Weighted Anderson clusters for a spin-½ Heisenberg strip with four sites, one triangle and two pendant spins per cell

Each cell n ∈ ℤ has spins aₙ, bₙ, cₙ and dₙ of length ½ (ħ = 1), and

H = Σₙ [aₙ·bₙ + bₙ·cₙ + bₙ·dₙ + dₙ·bₙ₊₁ + dₙ·dₙ₊₁].

Bound the ground-state energy per cell, e, by sharing each coupling among its copies in a finite cluster, equally and then optimally.

Gaps come from the printed, rounded bounds.

If the translates of K add up to H, then e is at least K's lowest level. All bounds are verified and rounded outwards. On the consecutive sites d₁, a₂, b₂, c₂, d₂ (written d₁…d₂), equal shares give

K = a₂·b₂ + b₂·c₂ + b₂·d₂ + d₁·b₂ + d₁·d₂.

The sectors of K begin at −1.75 for total spin ½ (5 multiplets), −1.25 for 3/2 (4) and 1.25 for 5/2 (1). So e ≥ −1.75.

On d₁…d₃, equal shares give

K = (1/2) (a₂·b₂ + a₃·b₃ + b₂·c₂ + b₃·c₃ + b₂·d₂ + b₃·d₃ + d₁·b₂ + d₂·b₃ + d₁·d₂ + d₂·d₃).

The sectors of K begin at −1.575 for total spin ½ (42 multiplets), −1.5955 for 3/2 (48), −1.257 for 5/2 (27), −0.164 for 7/2 (8) and 1.25 for 9/2 (1). So e ≥ −1.596.

The lowest multiplet has ⟨b₂·d₂⟩ = −0.01 and ⟨b₃·d₃⟩ = −0.16; ⟨d₁·b₂⟩ = −0.16 and ⟨d₂·b₃⟩ = −0.01. To first order, moving part of a positive coupling to a copy with a higher mean raises the level. Optimizing and rounding gives

K = 0.5 a₂·b₂ + 0.5 a₃·b₃ + 0.5 b₂·c₂ + 0.5 b₃·c₃ + 0.58 b₂·d₂ + 0.42 b₃·d₃ + 0.42 d₁·b₂ + 0.58 d₂·b₃ + 0.5 d₁·d₂ + 0.5 d₂·d₃.

The sectors of K begin at −1.568 for total spin ½, −1.5843 for 3/2, −1.271 for 5/2, −0.261 for 7/2 and 1.25 for 9/2. So e ≥ −1.585.

Matrix-product states of bond dimension χ give e ≤ −1.357 (χ = 2), −1.500 (χ = 4), −1.517 (χ = 8) and −1.521 (χ = 16 to 48). For 13 of the 30 clusters tried, picked by their results, the table has the lower bound with equal shares, that level's total spin, and the bound with optimized shares. A gap is the distance to −1.521 as a fraction of |e| ≈ 1.521.

cluster | spins | states | equal shares | total spin | gap | optimized | gap | time
d₁…d₂ | 5 | 32 | −1.75 | ½ | 15% | −1.75 | 15% | 0.01 s
c₁…d₂ | 6 | 64 | −1.75 | degenerate | 15% | −1.75 | 15% | 0.01 s
c₁…a₃ | 7 | 128 | −1.75 | degenerate | 15% | −1.75 | 15% | 0.01 s
a₁…d₂ | 8 | 256 | −1.840 | 1 | 21% | −1.75 | 15% | 0.03 s
d₁…d₃ | 9 | 512 | −1.596 | 3/2 | 4.9% | −1.585 | 4.2% | 0.06 s
c₁…d₃ | 10 | 1024 | −1.596 | degenerate | 4.9% | −1.585 | 4.2% | 0.07 s
a₁…c₃ | 11 | 2048 | −1.852 | ½ | 22% | −1.75001 | 15% | 0.09 s
b₁…d₃ | 11 | 2048 | −1.744 | 3/2 | 15% | −1.585 | 4.2% | 0.2 s
c₁…a₄ | 11 | 2048 | −1.596 | degenerate | 4.9% | −1.585 | 4.2% | 0.1 s
d₁…b₄ | 11 | 2048 | −1.744 | 3/2 | 15% | −1.585 | 4.2% | 0.2 s
a₁…d₃ | 12 | 4096 | −1.658 | 1 | 9.0% | −1.585 | 4.2% | 1 s
d₁…d₄ | 13 | 8192 | −1.592 | ½ | 4.7% | −1.565 | 2.9% | 0.6 s
d₁…a₅ | 14 | 16384 | −1.592 | degenerate | 4.7% | −1.565 | 2.9% | 2 s

So −1.565 ≤ e ≤ −1.521. The lower bound comes from the row d₁…d₄, whose shares are listed below. Optimized, d₁…d₃ already beats the −1.592 of 13 spins with equal shares. The cluster a₁…c₃, which cuts d₀·b₁, d₀·d₁ on the left and b₃·d₃, d₂·d₃ on the right, leaves an optimized gap of 0.22901, which is 3.6 times the 0.064 of c₁…a₄, which cuts b₁·c₁, b₁·d₁, d₀·d₁ on the left and a₄·b₄, d₃·b₄, d₃·d₄ on the right.

On d₁…d₄, the rounded shares below, listed from left to right, prove e ≥ −1.565. At the optimum, some state of the lowest level gives all copies of a term one mean. The means are uncertified.

term | copies' means at equal shares | new shares | common mean at the optimum | trial state
aₙ·bₙ | −0.49, −0.47, −0.49 | 0.23, 0.54, 0.23 | −0.483 | −0.479
bₙ·cₙ | −0.49, −0.47, −0.49 | 0.23, 0.54, 0.23 | −0.483 | −0.479
bₙ·dₙ | 0.01, −0.13, −0.06 | 0.3, 0.48, 0.22 | −0.073 | −0.089
dₙ·bₙ₊₁ | −0.06, −0.13, 0.01 | 0.22, 0.48, 0.3 | −0.073 | −0.089
dₙ·dₙ₊₁ | −0.63, −0.23, −0.63 | 0.25, 0.5, 0.25 | −0.452 | −0.386

Periodic rings have the uncertified energies per cell −1.4680 for 3 cells (above [−1.565, −1.521]) and −1.5563 for 4 (inside).

With coupling J on dₙ·dₙ₊₁, the cluster d₁…d₃ has these rounded best shares. The upper bounds use χ ≤ 16.

J | equal-share bound | shares of aₙ·bₙ | bₙ·cₙ | bₙ·dₙ | dₙ·bₙ₊₁ | dₙ·dₙ₊₁ | e ≥ | e ≤
0.25 | −1.426 | 0.5, 0.5 | 0.5, 0.5 | 0.55, 0.45 | 0.45, 0.55 | 0.125, 0.125 | −1.424 | −1.413
0.5 | −1.3684 | 0.5, 0.5 | 0.5, 0.5 | 0.54, 0.46 | 0.46, 0.54 | 0.25, 0.25 | −1.3670 | −1.3605
1.5 | −1.836 | 0.5, 0.5 | 0.5, 0.5 | 0.6, 0.4 | 0.4, 0.6 | 0.75, 0.75 | −1.818 | −1.722
2 | −2.080 | 0.5, 0.5 | 0.5, 0.5 | 0.6, 0.4 | 0.4, 0.6 | 1, 1 | −2.057 | −1.931